Handy–Bessis bounds for the well exp(x) + exp(−2x)

A particle on the whole line has H = p² + V, with V = exp(x) + exp(−2x) and ħ = 2m = 1. Bound the lowest level, E₀.

Bounds are rounded outwards (lower ones down, upper ones up). Widths and widening factors come from the printed numbers.

In z = eˣ the potential is z + z⁻², and a prime is d/dx = z d/dz. The lowest state has no node, so μₜ = ∫zᵗψ dx are the moments of a positive measure. For a test function h, (H − E)h = R with
  R = −h″ + (z + z⁻² − E)h.
At E = E₀, ∫Rψ dx = 0. Taking h = zᵗ for any integer t gives
  μₜ₊₁ − [t² + E]μₜ + μₜ₋₂ = 0
With μ₀ = 1, in terms of E, μ₁ and μ₋₁,
  μ₋₂ = E − μ₁
  μ₋₃ = −1 + μ₋₁ + Eμ₋₁
  μ₂ = μ₁ + Eμ₁ − μ₋₁
  μ₋₄ = 4E + E² − 4μ₁ − Eμ₁ − μ₋₁

Their Hankel matrix must be positive, also when weighted by z. Where that fails, some h has R > 0, which the integral above forbids at E₀. At E = 2.5,
  h = z³ + 2000z² − 26000z + 158000 − 70000z⁻¹ + 10000z⁻²
  h″ = 9z³ + 8000z² − 26000z − 70000z⁻¹ + 40000z⁻²
  R = z⁴ + 1988.5z³ − 39000z² + 249001z − 463000 + 229000z⁻¹ + 93000z⁻² − 70000z⁻³ + 10000z⁻⁴
R is positive for z > 0, with minimum 2000 at z ≈ 1.30. As h > 0 too, the local energy E + R/h exceeds E, and E₀ > 2.5 (Barta).
At E = 2.5,
  h = z⁴ + 4000z² − 50000z + 280000 − 110000z⁻¹ + 10000z⁻² + 2000z⁻³
  h″ = 16z⁴ + 16000z² − 50000z − 110000z⁻¹ + 40000z⁻² + 18000z⁻³
  R = z⁵ − 18.5z⁴ + 4000z³ − 75999z² + 455000z − 806000 + 345000z⁻¹ + 217000z⁻² − 133000z⁻³ + 10000z⁻⁴ + 2000z⁻⁵
R is positive for z > 0, with minimum 3100 at z ≈ 1.29. Also h > 0, so E₀ > 2.5.
At E = 8,
  h = z⁴ + 10000z³ − 500000z² + 9400000z − 54000000 + 35000000z⁻¹ − 7000000z⁻² + 500000z⁻³
  h″ = 16z⁴ + 90000z³ − 2000000z² + 9400000z + 35000000z⁻¹ − 28000000z⁻² + 4500000z⁻³
  R = z⁵ + 9976z⁴ − 670000z³ + 15400001z² − 138590000z + 466500000 − 312600000z⁻¹ + 30500000z⁻² + 26500000z⁻³ − 7000000z⁻⁴ + 500000z⁻⁵
R is positive for z > 0, with minimum 9.7×10⁵ at z ≈ 7.24. Here h changes sign at z ≈ 0.425 and 8.52. Kept only where h < 0, so that hR < 0, the test function is a trial state of energy below E, so E₀ < 8.
The table has the best bounds found as more moments are used, each with an exactly checked h. Diagonalization guides the search for E. The interval's width is relative to the first excitation energy, E₁ − E₀ ≈ 3.08.

moments | matrix size | E₀ | width | seconds
z⁻² to z² | 3 | ≥ 1.8 | — | 0.02
z⁻³ to z³ | 4 | ≥ 2.0 | — | 0.02
z⁻⁴ to z⁴ | 5 | ≥ 2.6 | — | 0.03
z⁻⁵ to z⁵ | 6 | [2.7, 6.6] | 1.3 | 0.04
z⁻⁶ to z⁶ | 7 | [2.92, 4.5] | 0.51 | 0.05
z⁻⁷ to z⁷ | 8 | [3.04, 4.4] | 0.44 | 0.05
z⁻⁸ to z⁸ | 9 | [3.05, 3.84] | 0.26 | 0.06
z⁻¹⁰ to z¹⁰ | 11 | [3.15, 3.60] | 0.15 | 0.09
z⁻¹² to z¹² | 13 | [3.24, 3.48] | 0.078 | 0.1
z⁻¹⁴ to z¹⁴ | 15 | [3.29, 3.43] | 0.045 | 0.3
z⁻¹⁶ to z¹⁶ | 17 | [3.330, 3.400] | 0.023 | 0.4

With moments from z⁻¹² to z¹²: leaving out the matrix weighted by z widens the interval to [2.6, 10.1], by a factor of 31.